Gap of an XYZ ferromagnet at its factorizing field on the Shastry–Sutherland lattice

Spins ½ sit on the Shastry–Sutherland lattice (each site has 4 axial bonds and 1 diagonal bond). H sums a term h over the bonds: P + (2/3)Q, where P projects on 3|↑↑⟩ − 5|↓↓⟩ and Q on the singlet. Bound the least nonzero level Δ in the limit of large tori.

All bounds are rounded outwards (lower ones down, upper ones up). The percentage width comes from the printed bounds.

In Pauli matrices, h = 5/12 − (79/204)XX′ + (11/204)YY′ + (1/12)ZZ′ − (2/17)(Z + Z′). The two uniform products of |↑⟩ ± (√15/5)|↓⟩ have zero energy, and overlap by 1/4 per site.

Upper bounds. Call one ground state's spin 0 and the orthogonal spin 1. Then h gives 01 the energy 79/102 and 11 the energy 2/17, with amplitude 11/102 for 01 ↔ 10 and −√15/17 for 01 ↔ 11. Waves of a few flips become orthogonal to both ground states on large tori. One flip spread evenly over all sites costs 5 × 15/17 = 75/17. The normalized uniform waves of one flip, two on axial bonds and two on diagonal bonds have the matrix [[75/17,−2√30/17,−√30/17], [−2√30/17,655/102,11/51], [−√30/17,11/51,322/51]], whose lowest level gives Δ ≤ 4.20. The best one-flip Bloch wave found gives Δ ≤ 3.55. Bloch waves of all configurations within 1, 2 moves of one flip (14, 68 per cell, 0.04 s) give 3.52, 3.51, and 98.5% of the best one's weight is on single flips. Allowing up to 4 moves gains nothing in the first 3 digits.

Lower bounds come from H² ≥ γH. In H², products of disjoint bonds are ≥ 0, and adjacent ones obey {h,h′} ≥ −c(h + h′), with c set by the worse parity sector of three spins:
on ↓↑↑, ↑↓↑, ↑↑↓, ↓↓↓: h + h′ = [[61,−34,0,−45], [−34,68,−34,0], [0,−34,61,−45], [−45,0,−45,150]]/102, {h,h′} = [[1836,−2074,3181,−4905], [−2074,2312,−2074,3060], [3181,−2074,1836,−4905], [−4905,3060,−4905,11250]]/10404, c = 0.2162 ≤ 0.217
Also (2/3)h ≤ h² ≤ h. So each bond is left with γ = 2/3 − 8 × 0.217 ≈ −1.1, which proves nothing.

Knabe's argument squares the star of bonds at each site, which counts each adjacent pair once and each h² twice. The star of 5 has gap ≥ 0.731. Then each bond is left with γ = 0.731 + 0.731 − 1, and Δ ≥ 0.462.
The triangles of bonds have gap 43/34. Square each instead, correct the count of h², and pay c for the adjacent pairs left over. Then the weakest bonds, the axial ones, are left with γ = 1 × 43/34 − 6 × 0.217 ≈ −0.037, which proves nothing.

A semidefinite program instead splits H² − γH, sharing out its nearby products and each P and Q among clusters so that every cluster's operator is ≥ 0:
clusters added | shapes so far | unknown weights | Δ ≥ | seconds
three connected sites | 4 | 12 | 0.189 | 0.04
a site with its neighbours and all their mutual bonds | 5 | 38 | 1.25 | 0.1
loops of 3 and 4 sites | 6 | 42 | 1.72 | 0.1
all connected sets of 4 | 20 | 171 | 1.72 | 0.3
all connected sets of 5 | 72 | 1005 | 2.79 | 3
Without the products of disjoint bonds, the last row would give 1.20.

So 2.79 ≤ Δ ≤ 3.51, a width of 21% of the upper bound.